Hydrogen in a hard sphere with an electric field

In atomic units and without spin, H = ½p² − 1/r + 0.4z in the continuum ball r < 4, with ψ = 0 at its wall. Enclose E, the lowest level with L_z = 2. Levels are counted within that sector.

Bounds are rounded outwards (lower ones and floors down, upper ones up). Gaps come from the printed numbers.

Split off U = 0.4z, which is at least −1.6 in the ball. The rest separates, and local energies bound its first levels:
level | orbital | at least | with U = −1.6
1 | 3d | 0.6213 | −0.9787
2 | 4f | 1.1430 | −0.4570
3 | 5g | 1.7299 | 0.1299
4 | 4d | 2.0684 | 0.4684
5 | 6h | 2.3869 | 0.7869
6 | 5f | 2.9223 | 1.3223

Try f = r²(4 − r)Y(2, 2), where Y(ℓ, m) are normalized spherical harmonics with Condon–Shortley signs.
  zY(2, 2) = r[(√7/7)Y(3, 2)], and ⟨r⟩ = 14/5.
With ⟨½p²⟩ = 9/8 and ⟨1/r⟩ = 3/8, E ≤ 1.125 − 0.375 ≤ 0.7500, and the variance is 0.7581. Temple's bound E ≥ ⟨H⟩ − variance/(ρ − ⟨H⟩) needs a floor ρ under level 2 but above ⟨H⟩, and −0.4570 is too low.

To raise it, replace U by sU − 1.6(1 − s), so that every level rises with s. A floor ρ for one level then stays valid at larger s. There, each negative root of (H − ρ)v = μ(H − ρ)²v in a basis gives a floor ρ + 1/μ for one of the levels below (Lehmann). With 105 polynomials, and each s chosen beforehand from their Ritz values:
s | floor used | new floors, from level 1 | seconds, given the matrices
0.3 | 1.3223 for level 6 | −0.5244, 0.0117, 0.6051, 0.9385, 1.2651 | 0.005
0.5 | 1.2651 for level 5 | −0.2489, 0.3112, 0.9159, 1.2411 | 0.005
0.7 | 1.2411 for level 4 | 0.0071, 0.6000, 1.2209 | 0.004
1 | 1.2209 for level 3 | 0.3598, 1.0129 | 0.005
With ρ = 1.0129 as the floor for level 2, the single function f gives E ≥ 0.75000 − 0.7581/0.2629 ≥ −2.2. Three orthogonal functions, each normalized, do better:
function | row of H | row of H² | coefficient
r²(4 − r)Y(2, 2) | 0.7500, 0.4976, 0.4315 | 1.3206, 3.1750, 1.0012 | 20
r²(4 − r)(r − 14/5)Y(2, 2) | 0.4976, 2.5536, 0.1561 | 3.1750, 13.5500, 1.1491 | −5
r³(4 − r)Y(3, 2) | 0.4315, 0.1561, 1.3750 | 1.0012, 1.1491, 3.9298 | −2
That mixture has ⟨H⟩ ≈ 238.422/429 ≈ 0.55576, ⟨H²⟩ ≈ 190.5952/429 ≈ 0.44428 and variance 0.13541, so 0.25 ≤ E ≤ 0.56.

Lehmann's lower bound is Temple's for the best mixture. Here it and Ritz's upper bound use polynomials in r, x, y and z that vanish at the wall, and Δ ≈ 0.653 is the distance to level 2.
degree | functions | Lehmann from 1.0129 | Ritz | gap/Δ | seconds, given the matrices
3 | 1 | −2.2 | 0.8 | 4.6 | 0.004
4 | 3 | 0.26 | 0.46 | 0.31 | 0.004
5 | 6 | 0.353 | 0.379 | 0.040 | 0.004
6 | 10 | 0.3589 | 0.3622 | 0.0051 | 0.004
7 | 15 | 0.35972 | 0.36002 | 4.6e-4 | 0.004
9 | 28 | 0.3598195 | 0.3598212 | 2.6e-6 | 0.004
11 | 45 | 0.359820566 | 0.359820590 | 3.7e-8 | 0.005
The first floor, −0.4570, is below E itself.

The best function has ⟨z⟩ ≈ −1.20 (f has 0), and its largest weights are 0.6545 on Y(2, 2), 0.2949 on Y(3, 2), 0.0467 on Y(4, 2), 0.0037 on Y(5, 2) and 1.7e-4 on Y(6, 2) (uncertified).

Scaling the applied field:
factor | steps in s | level 2's floor before | after | lower | upper
0.1 | 1 | 0.9830 | 1.1418 | 0.618467 | 0.618468
0.3 | 1 | 0.6630 | 1.1317 | 0.595613 | 0.595614
0.7 | 3 | 0.0230 | 1.0800 | 0.487145 | 0.487146
1 | 4 | −0.4570 | 1.0129 | 0.359820 | 0.359821
1.3 | 6 | −0.9370 | 0.9219 | 0.201710 | 0.201711